Choosing N-representability conditions beyond P, Q and G: 8 electrons in 6 orbitals of the singlet [CH]OC

The singlet C₂H₄O (SMILES [CH]OC, with its heavy atoms numbered from the left). Bond lengths in Å: C1–O 1.25; C1–H4 1.12. We keep 8 electrons in 6 localized RHF/cc-pVDZ orbitals, and freeze the other 16. Filled in the mean field: 1 = sp(O), 2 = σ(C1–H4), 3 = π(C1–O), 4 = sp(C1). Empty: 5 = π*(C1–O), 6 = σ*(C1–H4).

H = Σ h_pq E_pq + ½ Σ (pq|rs)(E_pq E_rs − δ_qr E_ps), where E_pq = a_p†a_q + b_p†b_q, and a and b annihilate up and down electrons. Our bounds are for this finite model, defined by these rounded integrals, with h_pq = h_qp, (pq|rs) = (qp|rs) = (rs|pq) and all others zero. Repulsion integrals under 5 were replaced by their mean field. All energies are in millihartree.
h11 = −4041, h22 = −3389, h33 = −3839, h44 = −3170, h55 = −3265, h66 = −2610, h12 = 110, h14 = −51, h16 = −75, h24 = −125, h26 = −417, h35 = 154, h46 = 25
(11|11) = 894, (11|22) = 271, (11|33) = 656, (11|44) = 302, (11|55) = 404, (11|66) = 293, (22|22) = 700, (22|33) = 323, (22|44) = 421, (22|55) = 467, (22|66) = 630, (33|33) = 676, (33|44) = 343, (33|55) = 456, (33|66) = 337, (44|44) = 642, (44|55) = 520, (44|66) = 448, (55|55) = 575, (55|66) = 475, (66|66) = 621
(13|13) = 62, (15|15) = 19, (16|16) = 13, (23|23) = 5, (24|24) = 19, (25|25) = 34, (26|26) = 153, (34|34) = 9, (35|35) = 98, (45|45) = 68, (46|46) = 33, (56|56) = 27
(11|16) = 73, (11|24) = −11, (11|26) = 49, (11|35) = −155, (11|46) = −23, (22|12) = −7, (22|16) = −33, (22|24) = 17, (22|35) = 65, (22|46) = 45, (33|12) = −8, (33|16) = 36, (33|24) = −8, (33|26) = 62, (33|35) = −124, (33|46) = −17, (44|12) = −10, (44|14) = −5, (44|16) = −10, (44|24) = 21, (44|26) = 106, (44|35) = 75, (44|46) = −18, (55|12) = −14, (55|24) = 20, (55|26) = 115, (55|35) = 47, (66|12) = −6, (66|16) = −29, (66|24) = 10, (66|26) = 9, (66|35) = 61, (66|46) = 31
(12|26) = −14, (12|35) = −5, (13|15) = −32, (13|45) = 5, (15|25) = −5, (15|45) = −9, (16|35) = −25, (23|25) = 12, (23|45) = 8, (23|56) = 10, (24|26) = 16, (24|35) = 9, (24|46) = 17, (25|34) = 8, (25|36) = 9, (25|45) = 27, (25|56) = 27, (26|35) = 23, (26|46) = −12, (34|45) = 22, (34|56) = 6, (35|46) = 5, (36|45) = 5, (36|56) = 9, (45|56) = 20

How cheaply can we bound the energy E of the lowest singlet to within 0.3? The variational 2-RDM (two-electron reduced density matrix) lower bound, or bootstrap, is a semidefinite program. Its unknowns are the one- and two-body moments (expectation values), and it minimizes ⟨H⟩ under conditions that the true state meets. The moments that it finds, the minimizer, need not be those of any state. They can be taken real, and averaged over spin rotations and the changes of orbitals' signs that leave H unchanged. We start with the sum rules ⟨N⟩ = 8, ⟨E_pq N⟩ = 8⟨E_pq⟩ and ⟨S²⟩ = 0, and with ⟨O†O⟩ ≥ 0 for every O that removes two electrons (the P condition), adds two (Q) or moves one (G). At each step we try further conditions, going on to larger ones, up to a limit, if none gains much. We shortlist them by their results, and from that list keep the cheapest that meets the target, or else the cheapest that gains at least two thirds as much as the best.

For orbital 1, say, α1 = a1†a1, β1 = b1†b1, α1′ = 1 − α1, n1 = E11, m1 = 2 − n1, S1 is its spin, and z1, s1 and d1 project on zero, single and double occupation. A configuration lists the number of electrons in each orbital. The upper bound comes from a trial state, here the lowest singlet eigenvector, at −16927.569. Its main configurations, with their weights rounded down, are 222200 96.6%, 222020 1.2%, 202202 0.81%, 220220 0.68%, 221210 0.14%, 211211 0.07%. Numbers are computed in floating point unless they are called proved. Proved bounds are rounded outwards. Unproved energies and gains can be off by 1 in their last digit, as we round them so that they add up. Working uses the printed numbers, an expectation value given without working uses the unrounded moments, and a 0 may be a small number rounded.

Step 1. P, Q and G give −16929.820, which leaves a gap of 2.251. We show a few of the moments, rounded, in units of 10⁻⁴. We mostly pick ones that differ a lot from the trial state's, or that a test below depends on.
moment | meaning | trial state | minimizer
m2m4 | holes in σ(C1–H4) times holes in sp(C1) | 15 | 193
m2n5 | holes in σ(C1–H4) times electrons in π*(C1–O) | 39 | 235
m2n6 | holes in σ(C1–H4) times electrons in σ*(C1–H4) | 354 | 427
m4n6 | holes in sp(C1) times electrons in σ*(C1–H4) | 36 | 202
n5n6 | electrons in π*(C1–O) times electrons in σ*(C1–H4) | 25 | 242
E62² | a pair from σ(C1–H4) to σ*(C1–H4) | −1813 | −1962
E52E54 | electrons from σ(C1–H4) to π*(C1–O) and from sp(C1) to π*(C1–O) | −259 | −422
Against the trial state, the minimizer changes the terms of H that move no electrons by +3.33. Among the others, it saves most on moving a pair from σ(C1–H4) to σ*(C1–H4) (−2.29), then two electrons from σ(C1–H4) and sp(C1) to π*(C1–O) (−0.88).
With K = n5 + n6 electrons excited, ⟨K(K − 1)⟩/⟨K⟩ would be 1 for double excitations alone. It is 1.01 in the trial state and 1.60 in the minimizer, whose excitations come in larger bunches.

To find the numbered tests, we scan thousands of simple inequalities at the minimizer, and pick a few that it breaks, favouring short ones with a large estimated gain. For contrast, we sometimes add one that it meets.

Erdahl's T2 condition is ⟨O†O + OO†⟩ ≥ 0 for any sum O of products of a creator followed by two annihilators. The three-body terms cancel.
(1) This tests the amplitude for moving a pair from σ(C1–H4) to sp(C1) with the T2 operators u = a4†a2a6 and v = b2†b4a6, writing (u,v) for ⟨u†v + vu†⟩.
(u,u) = ⟨α2α4′α6 + α2′α4α6′⟩ = ⟨½ m2 − ¼ m2m4 − ¼ m2n6 + ¼ m4n6 − ⅓ S2·S4 + ⅓ S2·S6 − ⅓ S4·S6⟩ = ½(216) − ¼(193) − ¼(427) + ¼(202) − ⅓(−4) + ⅓(−1) − ⅓(1) ≈ 4.2
(v,v) = ⟨β2′β4α6 + β2β4′α6′⟩ = ⟨½ m4 − ¼ m2m4 + ¼ m2n6 − ¼ m4n6 − ⅓ S2·S4 + ⅓ S2·S6 − ⅓ S4·S6⟩ = ½(304) − ¼(193) + ¼(427) − ¼(202) − ⅓(−4) + ⅓(−1) − ⅓(1) ≈ 161
(u,v) = ⟨a4†b4†b2a2⟩ = ⟨½ E42²⟩ = ½(110) = 55
For O = 4u − v, (O,O) = 16(4.2) + 161 − 8(55) ≈ −212, which is impossible. The trial state gives 124. Mixing in 212/336 ≈ 63% of the trial state would repair it, so alone it can close at most that much of the gap.

(2) This tests the amplitude for moving a pair from σ(C1–H4) to sp(C1) with the T2 operators u = E46a2, v = E24a6 and w = E26a4.
(u,u) = ⟨m2 − ½ m2m4 − ½ m2n6 + ½ m4n6 − 2 S4·S6⟩ = 216 − ½(193) − ½(427) + ½(202) − 2(1) = 5
(v,v) = ⟨m4 − ½ m2m4 + ½ m2n6 − ½ m4n6 − 2 S2·S4⟩ = 304 − ½(193) + ½(427) − ½(202) − 2(−4) = 328
(w,w) = ⟨m4 − ½ m2m4 + ½ m2n6 − ½ m4n6 − 2 S2·S6⟩ = 304 − ½(193) + ½(427) − ½(202) − 2(−1) = 322
(u,v) = ⟨−½ E42²⟩ = −½(110) = −55
(u,w) = ⟨−½ E42²⟩ = −½(110) = −55
(v,w) = ⟨−½ m4 + ¼ m2m4 − ¼ m2n6 + ¼ m4n6 + S2·S4 + S2·S6 − S4·S6⟩ = −½(304) + ¼(193) − ¼(427) + ¼(202) + (−4) + (−1) − 1 = −166
For O = 4u + v + w, (O,O) = 16(5) + 328 + 322 + 8(−55) + 8(−55) + 2(−166) = −482, which is impossible. The trial state gives 208.

T1 is like T2, but for products of three annihilators. Braces limit O to some orbitals. Three sets in braces give the orbitals for each of O's three factors. Doublet or quartet limits O to that spin. We can ask that a few orbitals have a positive reduced density matrix, with only the electron numbers and spins that the other orbitals can complete. Its higher moments are new unknowns, shared with any other condition on those orbitals.
A condition's cost is its number of Lagrange multipliers: one for an equation or inequality, and r(r + 1)/2 for each spin block with r rows, which makes 2034 for P, Q and G. Its least eigenvalue is that of its matrix at the current minimizer, in the moments' units, with a row for each distinct product of operators. Its gain is the rise in the bound when we add it and solve again. A density matrix has a row for each allowed state. Higher moments are chosen to make the least eigenvalue as large as possible, even where kept conditions share them.
To search for good orbitals for a type of condition, we estimate the gains of many choices, solve with up to three of the most promising, and list the best. Other candidates may just take the orbitals of a numbered test. In all we solve with 10 conditions, and list 6.
condition | cost | least eigenvalue | gain
(1) alone | 1 | – | 0.280
(2) with any coefficients | 6 | −28 | 0.171
quartet T2 on {2,4}†{2,6}{4,6} | 21 | −19 | 0.484
T1 on {2,4,6} | 37 | −14 | 0.357
density matrix of {2,4,6} | 91 | −4.9 | 1.185
T1 on {2,4}{5,6}{2,4,5} | 115 | −14 | 0.423
We keep the density matrix of {2,4,6}, and the gap falls to 1.066.

Step 2.
moment | meaning | trial state | minimizer
z2 | σ(C1–H4) empty | 87 | 94
m2n5 | holes in σ(C1–H4) times electrons in π*(C1–O) | 39 | 105
m2n6 | holes in σ(C1–H4) times electrons in σ*(C1–H4) | 354 | 380
n5n6 | electrons in π*(C1–O) times electrons in σ*(C1–H4) | 25 | 94
E62² | a pair from σ(C1–H4) to σ*(C1–H4) | −1813 | −1861
⟨K(K − 1)⟩/⟨K⟩ is 1.22, against 1.01 in the trial state.

(3) An odd number of electrons in sp(O), σ(C1–H4), π*(C1–O) and σ*(C1–H4) leaves a net spin. With Y = m1 + m2 − n5 − n6 + 1 and T = S1 − S2 + S5 + S6, Y + 2Tz is odd, so its square is at least 1, and averaging over rotations gives 3Y² + 4T² ≥ 3.
⟨Y²⟩ = ⟨1 + 3 m1 + 3 m2 − n5 − n6 + 2 z1 + 2 z2 + 2 d5 + 2 d6 + 2 m1m2 − 2 m1n5 − 2 m1n6 − 2 m2n5 − 2 m2n6 + 2 n5n6⟩ = 10000 + 3(19) + 3(201) − 466 − 217 + 2(2) + 2(94) + 2(219) + 2(103) + 2(6) − 2(28) − 2(17) − 2(105) − 2(380) + 2(94) = 9953
⟨T²⟩ = ⟨¾ s1 + ¾ s2 + ¾ s5 + ¾ s6 − 2 S1·S2 + 2 S1·S5 + 2 S1·S6 − 2 S2·S5 − 2 S2·S6 + 2 S5·S6⟩ = ¾(15) + ¾(13) + ¾(27) + ¾(12) − 2(0) + 2(−2) + 2(−4) − 2(4) − 2(−2) + 2(−3) = 28.25
⟨3Y² + 4T² − 3⟩ = 3(9953) + 4(28.25) − 30000 = −28, which is impossible. The trial state gives 26.7. So alone it can close at most 28/54.7 ≈ 51% of the gap.

(4) The spin of σ(C1–H4) can't pair fully with π(C1–O) and sp(C1) at once. They have spin j ≤ 1, and its product with a spin ½ is at least −(j + 1)/2. So S2·(S3 + S4) ≥ −s2.
⟨s2 + S2·S3 + S2·S4⟩ = 13 + (−5.6) + (−6.6) = 0.8, so it holds. The trial state gives 6.

(5) This tests the amplitude for moving two electrons from σ(C1–H4) and π*(C1–O) to π(C1–O) and σ*(C1–H4) with the T2 operators u = b2†a2b5, v = b2†a3b6 and w = b4†a2b5.
(u,u) = ⟨α2β2′β5 + α2′β2β5′⟩ = ⟨½ m2 − z2 − ⅔ S2·S5⟩ = ½(201) − 94 − ⅔(4) ≈ 3.8
(v,v) = ⟨β2′α3β6 + β2α3′β6′⟩ = ⟨½ m3 − ¼ m2m3 + ¼ m2n6 − ¼ m3n6 + ⅓ S2·S3 − ⅓ S2·S6 − ⅓ S3·S6⟩ = ½(181) − ¼(50) + ¼(380) − ¼(53) + ⅓(−6) − ⅓(−2) − ⅓(0) ≈ 158
(w,w) = ⟨α2β4′β5 + α2′β4β5′⟩ = ⟨½ m2 − ¼ m2m4 − ¼ m2n5 + ¼ m4n5 + ⅓ S2·S4 − ⅓ S2·S5 − ⅓ S4·S5⟩ = ½(201) − ¼(40) − ¼(105) + ¼(531) + ⅓(−7) − ⅓(4) − ⅓(−1) ≈ 194
(u,v) = ⟨a3†b6†b5a2⟩ = ⟨⅓ E32E65 + ⅙ E62E35⟩ = ⅓(−140) + ⅙(77) ≈ −34
(u,w) = ⟨b4†b2α2′ − b4†b2β5⟩ = ⟨½ E42m2 − ⅙ E42n5 + ⅙ E52E45⟩ = ½(23) − ⅙(−76) + ⅙(32) = 29.5
(v,w) = 0
For O = 6u + v − w, (O,O) = 36(3.8) + 158 + 194 + 12(−34) − 12(29.5) − 2(0) ≈ −273, which is impossible. The trial state gives 85. So alone it can close at most 273/358 ≈ 76% of the gap.

We solve with 15 conditions, and list 10.
condition | cost | least eigenvalue | gain
(5) alone | 1 | – | 0.081
(3) alone | 1 | – | 0.008
(5) with any coefficients | 6 | −7.7 | 0.086
quartet T2 on {2,4}†{2,6}{4,6} | 21 | 0.82 | 0.000
quartet T2 on {2,6}†{1,6}{2,6} | 21 | −0.17 | 0.000
T1 on {2,5,6} | 37 | −1.2 | 0.003
(4) for every choice of orbitals | 60 | – | 0.000
density matrix of {2,5,6} | 91 | −1.1 | 0.203
T1 on {6}{3,5}{1,2,4,6} | 126 | −11 | 0.144
density matrices of all pairs | 225 | −0.51 | 0.003
The last addition has cut the gain of quartet T2 on {2,4}†{2,6}{4,6} from 0.484 to 0.000. We keep the density matrix of {2,5,6}, and the gap falls to 0.863.

Step 3.
moment | meaning | trial state | minimizer
z3 | π(C1–O) empty | 70 | 72
m2n5 | holes in σ(C1–H4) times electrons in π*(C1–O) | 39 | 65
n5n6 | electrons in π*(C1–O) times electrons in σ*(C1–H4) | 25 | 60
E62² | a pair from σ(C1–H4) to σ*(C1–H4) | −1813 | −1847
E32E65 | electrons from σ(C1–H4) to π(C1–O) and from π*(C1–O) to σ*(C1–H4) | −83 | −132

(6) This tests the amplitude for moving two electrons from σ(C1–H4) and π*(C1–O) to π(C1–O) and σ*(C1–H4) with the T2 operators u = b3†a3a5, v = b2†a3a6 and w = b3†a2a6.
(u,u) = ⟨α3β3′α5 + α3′β3α5′⟩ = ⟨½ m3 − z3 + ⅔ S3·S5⟩ = ½(176) − 72 + ⅔(−18) = 4
(v,v) = ⟨β2′α3α6 + β2α3′α6′⟩ = ⟨½ m3 − ¼ m2m3 + ¼ m2n6 − ¼ m3n6 + ⅓ S2·S3 + ⅓ S2·S6 + ⅓ S3·S6⟩ = ½(176) − ¼(32) + ¼(373) − ¼(39) + ⅓(−8) + ⅓(−1) + ⅓(1) ≈ 161
(w,w) = ⟨α2β3′α6 + α2′β3α6′⟩ = ⟨½ m2 − ¼ m2m3 − ¼ m2n6 + ¼ m3n6 + ⅓ S2·S3 + ⅓ S2·S6 + ⅓ S3·S6⟩ = ½(202) − ¼(32) − ¼(373) + ¼(39) + ⅓(−8) + ⅓(−1) + ⅓(1) ≈ 6.8
(u,v) = ⟨−a6†b3†b2a5⟩ = ⟨−⅓ E32E65 − ⅙ E62E35⟩ = −⅓(−132) − ⅙(72) = 32
(u,w) = ⟨a2†a6†a5a3⟩ = ⟨⅙ E23E65 − ⅙ E63E25⟩ = ⅙(−5) − ⅙(0) ≈ −0.8
(v,w) = ⟨−a3†b3†b2a2⟩ = ⟨−½ E32²⟩ = −½(24) = −12
For O = 6u − v − w, (O,O) = 36(4) + 161 + 6.8 − 12(32) − 12(−0.8) + 2(−12) ≈ −87, which is impossible. The trial state gives 64. So alone it can close at most 87/151 ≈ 58% of the gap.

T2′ extends T2 by letting each of its two squares add its own single annihilators, on any of the same orbitals, to O.
We solve with 30 conditions, and list 12. From a long list like this one we also drop some at random, but never the best of all.
condition | cost | least eigenvalue | gain
(6) alone | 1 | – | 0.047
(6) with any coefficients | 6 | −2.8 | 0.049
T1 on {1,2,3} | 37 | 9809 | 0.000
T2′ on {1,2} | 81 | 1.5 | 0.000
density matrix of {2,4,5} | 91 | −0.47 | 0.163
T1 on {6}{3,5}{1,2,4,6} | 126 | −5.6 | 0.047
T1 on {2,3,5,6} | 220 | −4.5 | 0.022
density matrices of {1,2,6}, {2,3,4} and {2,4,5} | 273 | −0.52 | 0.249
T2′ on {3,5}†{2,6}{3,5} | 336 | −9.6 | 0.108
T2′ on {2,3,4} | 606 | −1.9 | 0.014
quartet T2 on {2,4,5,6}†{2,4,5,6}{3,4,5,6} | 820 | −7.9 | 0.305
T1 on {2,3,4,5,6} | 875 | −8.9 | 0.162
We keep the density matrices of {1,2,6}, {2,3,4} and {2,4,5}, and the gap falls to 0.614.

Step 4.
moment | meaning | trial state | minimizer
z3 | π(C1–O) empty | 70 | 72
m3n6 | holes in π(C1–O) times electrons in σ*(C1–H4) | 19 | 38
n5n6 | electrons in π*(C1–O) times electrons in σ*(C1–H4) | 25 | 52
E32E65 | electrons from σ(C1–H4) to π(C1–O) and from π*(C1–O) to σ*(C1–H4) | −83 | −121
E52E63 | electrons from σ(C1–H4) to π*(C1–O) and from π(C1–O) to σ*(C1–H4) | −87 | −285
Against the trial state, the minimizer changes the terms of H that move no electrons by +1.29. Among the others, it saves most on moving two electrons from σ(C1–H4) and π(C1–O) to π*(C1–O) and σ*(C1–H4) (−0.42), then a pair from σ(C1–H4) to σ*(C1–H4) (−0.32), then a pair from sp(C1) to π*(C1–O) (−0.23).

(7) This tests the amplitude for moving two electrons from σ(C1–H4) and π*(C1–O) to π(C1–O) and σ*(C1–H4) with the T2 operators u = b3†a3a5, v = b2†a3a6 and w = b6†a3a6.
(u,u) = ⟨α3β3′α5 + α3′β3α5′⟩ = ⟨½ m3 − z3 + ⅔ S3·S5⟩ = 3
(v,v) = ⟨β2′α3α6 + β2α3′α6′⟩ = ⟨½ m3 − ¼ m2m3 + ¼ m2n6 − ¼ m3n6 + ⅓ S2·S3 + ⅓ S2·S6 + ⅓ S3·S6⟩ = 160
(w,w) = ⟨α3α6β6′ + α3′α6′β6⟩ = ⟨½ n6 − d6 + ⅔ S3·S6⟩ = 9
(u,v) = ⟨−a6†b3†b2a5⟩ = ⟨−⅓ E32E65 − ⅙ E62E35⟩ = 28
(u,w) = ⟨−a5†b6†b3a6⟩ = ⟨−⅙ E53n6 − ⅓ E63E56⟩ = 1
(v,w) = ⟨b6†b2α3′ − b6†b2α6⟩ = ⟨−½ E62n6 + ⅓ E62m3 − ⅙ E63E32⟩ = −11
For O = 6u − v − w, (O,O) = 36(3) + 160 + 9 − 12(28) − 12(1) + 2(−11) = −93, which is impossible. The trial state gives 52. So alone it can close at most 93/145 ≈ 64% of the gap.

We solve with 21 conditions, and list 11.
condition | cost | least eigenvalue | gain
(7) alone | 1 | – | 0.034
density matrix of {2,3,5} | 91 | −0.07 | 0.055
density matrices of all pairs | 225 | 0.06 | 0.000
density matrices of {1,2,3}, {1,2,4} and {2,3,5} | 273 | −0.07 | 0.055
density matrix of {2,3,5,6} | 507 | −0.37 | 0.270
T2′ on {2,3,5} | 606 | −0.03 | 0.000
quartet T2 on {1,2,3,6}†{3,4,5}{2,4,5,6} | 666 | −4.8 | 0.124
T2 on {2,3,6}†{3,6}{4,5,6} | 681 | −4.8 | 0.078
T1 on {4,5}{2,4,6}{1,3,4,5,6} | 846 | −5.8 | 0.063
T1 on {2,3,4,5,6} | 875 | −6.2 | 0.087
quartet T2 on {1,2,3,4,6}†{2,4,5,6}{3,4,5,6} | 1275 | −5.9 | 0.220
We keep the density matrix of {2,3,5,6}, and the gap falls to 0.344.

Step 5.
moment | meaning | trial state | minimizer
m4 | holes in sp(C1) | 276 | 284
n5 | electrons in π*(C1–O) | 449 | 461
n5n6 | electrons in π*(C1–O) times electrons in σ*(C1–H4) | 25 | 33
E62² | a pair from σ(C1–H4) to σ*(C1–H4) | −1813 | −1827
E63E54 | electrons from π(C1–O) to σ*(C1–H4) and from sp(C1) to π*(C1–O) | −88 | −182

We solve with 7 conditions, and list 4.
condition | cost | least eigenvalue | gain
density matrix of {1,2,4,6} | 507 | −0.13 | 0.106
quartet T2 on {1,2,3,4,6}†{2,4,5,6}{3,4,5,6} | 1275 | −2.1 | 0.067
quartet T2 on {1,2,3,5,6}†{2,4,5,6}{3,4,5,6} | 1275 | −2.2 | 0.063
T2 on {2,5,6}†{5,6}{1,2,3,4,5} | 2031 | −1.3 | 0.012
We keep the density matrix of {1,2,4,6}, and the gap falls to 0.238.

These five additions cost 1469, and meet the target. Leaving out each addition in turn would lose 0.000, 0.000, 0.076, 0.182 and 0.106. So the density matrix of {2,4,6}, the costliest that the target can spare, could now be dropped, which would save 91 and leave a gap of 0.238. For comparison, P, Q and G would leave 0.872 with all of T1 at a cost of 2695, or 0.008 with all of T2′ at a cost of 30201.

For the conditions that we kept, the Lagrange multipliers write H as a constant plus terms with nonnegative expectation values (a sum-of-squares certificate, too long to print). Rounding them and the trial state, checking in exact arithmetic and rounding the result outwards proves −16927.807 ≤ E ≤ −16927.568.
Evaluating the certificate in the trial state shows where the remaining gap is, rounded so as to add up: 0.016 in P, 0.044 in Q, 0.108 in G, 0.001 in the density matrix of {2,4,6}, 0.029 in the density matrices of {1,2,6}, {2,3,4} and {2,4,5}, 0.030 in the density matrix of {2,3,5,6} and 0.010 in the density matrix of {1,2,4,6}. The other condition has under 0.001.